Does a stack of four dielectric layers reflect at every angle up to 90°?

An infinite stack of period 1 has thicknesses d = 0.2, 0.1, 0.4 and 0.3 and permittivities ε = 2, 20, 2 and 5. Let ν be the period over the vacuum wavelength, and λ = (2πν)². Light that has angle θ in vacuum obeys −(p u′)′ = λ w u, with p = 1 and w = ε − sin²θ for TE waves, or p = 1/ε and w = 1 − sin²θ/ε for TM waves. The first gap runs from ν₁ to ν₂. Is any frequency in it for both polarizations and all θ ≤ 90°?

Bounds are rounded outwards (lower ones down, upper ones up). Percentages come from the printed numbers.

As θ grows w falls, so by min–max every edge rises, and only ν₂ at 0° and ν₁ at 90° matter. At 0° the two polarizations have the same bands, so start there with TE. The edges are the two lowest antiperiodic eigenvalues λⱼ = 1/xⱼ, and by Hadamard's theorem the period's transfer matrix has (2 + tr T)/4 = Π(1 − λxⱼ). A layer with r = d/p, m = wd and φ² = λrm multiplies (u, pu′) by [[cos φ, r sin φ/φ], [−λm sin φ/φ, cos φ]]. The running product T is a power series with exact rational coefficients, shown here cut short and rounded:

through layer | r | m | T₁₁ | T₁₂ | T₂₁ | T₂₂
1 | 0.2 | 0.4 | 1 − 0.04λ + 0.00026667λ² | 0.2 − 0.0026667λ | −0.4λ + 0.0053333λ² | 1 − 0.04λ + 0.00026667λ²
2 | 0.1 | 2 | 1 − 0.18λ + 0.0078λ² | 0.3 − 0.03λ | −2.4λ + 0.192λ² | 1 − 0.54λ + 0.0246λ²
3 | 0.4 | 0.8 | 1 − 1.3λ + 0.16887λ² | 0.7 − 0.31533λ | −3.2λ + 0.76267λ² | 1 − 0.94λ + 0.15207λ²
4 | 0.3 | 1.5 | 1 − 2.485λ + 0.77060λ² | 1 − 0.77733λ | −4.7λ + 3.5452λ² | 1 − 2.215λ + 0.92375λ²

The full, unrounded product has
(2 + tr T)/4 ≈ 1 − 1.175 λ + 0.4235896 λ² − 0.05661616 λ³ + 0.003962289 λ⁴ − 0.0001711919 λ⁵ + …

The xⱼ are the Green's operator's eigenvalues, all positive, and Newton's identities give its traces sₙ = Σ xⱼⁿ:
s₁ = Σr Σm/4 = 1×4.7/4 = 1.175
s₂ ≈ 1.175 s₁ − 0.4235896 × 2 ≈ 0.5334458
s₃ ≈ 1.175 s₂ − 0.4235896 s₁ + 0.05661616 × 3 ≈ 0.2989295
s₄ ≈ 1.175 s₃ − 0.4235896 s₂ + 0.05661616 s₁ − 0.003962289 × 4 ≈ 0.1759549
s₅ ≈ 1.175 s₄ − 0.4235896 s₃ + 0.05661616 s₂ − 0.003962289 s₁ + 0.0001711919 × 5 ≈ 0.1065255

Since x₁ ≤ s₁, ν₁ ≥ 0.146 (Lyapunov, Krein). The ratio sₙ/sₙ₋₁ bounds x₁ from below, being a weighted mean of the xⱼ. Likewise the roots of (s₃ − xs₂)(s₅ − xs₄) = (s₄ − xs₃)² are Ritz values, and bound x₁ and x₂ from below. From these s₂ to s₅, x² − 0.938696x + 0.196176 ≈ 0, so x₁ ≥ 0.62462 and x₂ ≥ 0.314. Each leaves less of s₅ for the other: x₁⁵ + x₂⁵ ≤ s₅, with x₂ ≤ x₁, gives x₁ ≤ 0.63529 and x₂ ≤ 0.410. The exact traces confirm all four. Without rounding, in terms of ν = 1/(2π√x), and ending at other traces, against a true gap of about 0.064728 (uncertified, from the roots of 2 + tr T):

last trace | ν₁ | ν₂ | share of the gap proved
1 | ≥ 0.146 | ≥ 0.207 | none
2 | [0.186, 0.237] | ≥ 0.221 | none
3 | [0.194, 0.213] | ≥ 0.225 | 18.5%
4 | [0.1977, 0.2062] | [0.231, 0.473] | 38.3%
5 | [0.1996, 0.2014] | [0.248, 0.284] | 72.0%
6 | [0.20022, 0.20037] | [0.2618, 0.2672] | 94.9%
7 | [0.200276, 0.200287] | [0.26457, 0.26528] | 99.3%
8 | [0.2002796, 0.2002805] | [0.264951, 0.265044] | 99.9%
9 | [0.2002799, 0.2002801] | [0.265000, 0.265014] | 99.99%

For TM at 90°:

through layer | r | m | T₁₁ | T₁₂ | T₂₁ | T₂₂
1 | 0.4 | 0.1 | 1 − 0.02λ + 6.6667×10⁻⁵λ² | 0.4 − 0.0026667λ | −0.1λ + 0.00066667λ² | 1 − 0.02λ + 6.6667×10⁻⁵λ²
2 | 2 | 0.095 | 1 − 0.315λ + 0.0111375λ² | 2.4 − 0.144λ | −0.195λ + 0.015075λ² | 1 − 0.153λ + 0.0049275λ²
3 | 0.8 | 0.2 | 1 − 0.551λ + 0.053624λ² | 3.2 − 0.47973λ | −0.395λ + 0.099008λ² | 1 − 0.713λ + 0.059834λ²
4 | 1.5 | 0.24 | 1 − 1.3235λ + 0.34227λ² | 4.7 − 2.2152λ | −0.635λ + 0.31675λ² | 1 − 1.661λ + 0.35479λ²

The full, unrounded product has
(2 + tr T)/4 ≈ 1 − 0.746125 λ + 0.174264 λ² − 0.0157681 λ³ + 0.000757574 λ⁴ − 2.25809×10⁻⁵ λ⁵ + …

s₁ = Σr Σm/4 = 4.7×0.635/4 = 0.746125
s₂ ≈ 0.746125 s₁ − 0.174264 × 2 ≈ 0.208175
s₃ ≈ 0.746125 s₂ − 0.174264 s₁ + 0.0157681 × 3 ≈ 0.0726061
s₄ ≈ 0.746125 s₃ − 0.174264 s₂ + 0.0157681 s₁ − 0.000757574 × 4 ≈ 0.0266305
s₅ ≈ 0.746125 s₄ − 0.174264 s₃ + 0.0157681 s₂ − 0.000757574 s₁ + 2.25809×10⁻⁵ × 5 ≈ 0.0100472

From these s₂ to s₅, x² − 0.58069x + 0.074605 ≈ 0, so x₁ ≥ 0.38880 and x₂ ≥ 0.191. Then x₁ ≤ 0.39645 and x₂ ≤ 0.259. The exact traces confirm all four. Without rounding, in terms of ν = 1/(2π√x), and ending at other traces, against a true gap of about 0.081244:

last trace | ν₁ | ν₂ | share of the gap proved
1 | ≥ 0.184 | ≥ 0.260 | none
2 | [0.235, 0.302] | ≥ 0.280 | none
3 | [0.246, 0.270] | ≥ 0.285 | 18.5%
4 | [0.250, 0.262] | [0.292, 0.612] | 36.9%
5 | [0.2527, 0.2553] | [0.312, 0.364] | 69.8%
6 | [0.25356, 0.25380] | [0.3300, 0.3384] | 93.8%
7 | [0.253642, 0.253661] | [0.3341, 0.3354] | 99.0%
8 | [0.2536489, 0.2536504] | [0.33479, 0.33496] | 99.9%
9 | [0.2536494, 0.2536496] | [0.334879, 0.334903] | 99.98%

So ν₁ at 90° lies in [0.2536494, 0.2536496] for TM, and nine traces likewise put it in [0.21739, 0.21740] for TE, against [0.265000, 0.265014] for ν₂ at 0°. Hence 0.2536496 < ν < 0.265000 is in the gap throughout, which is 18% of the gap proved at 0°.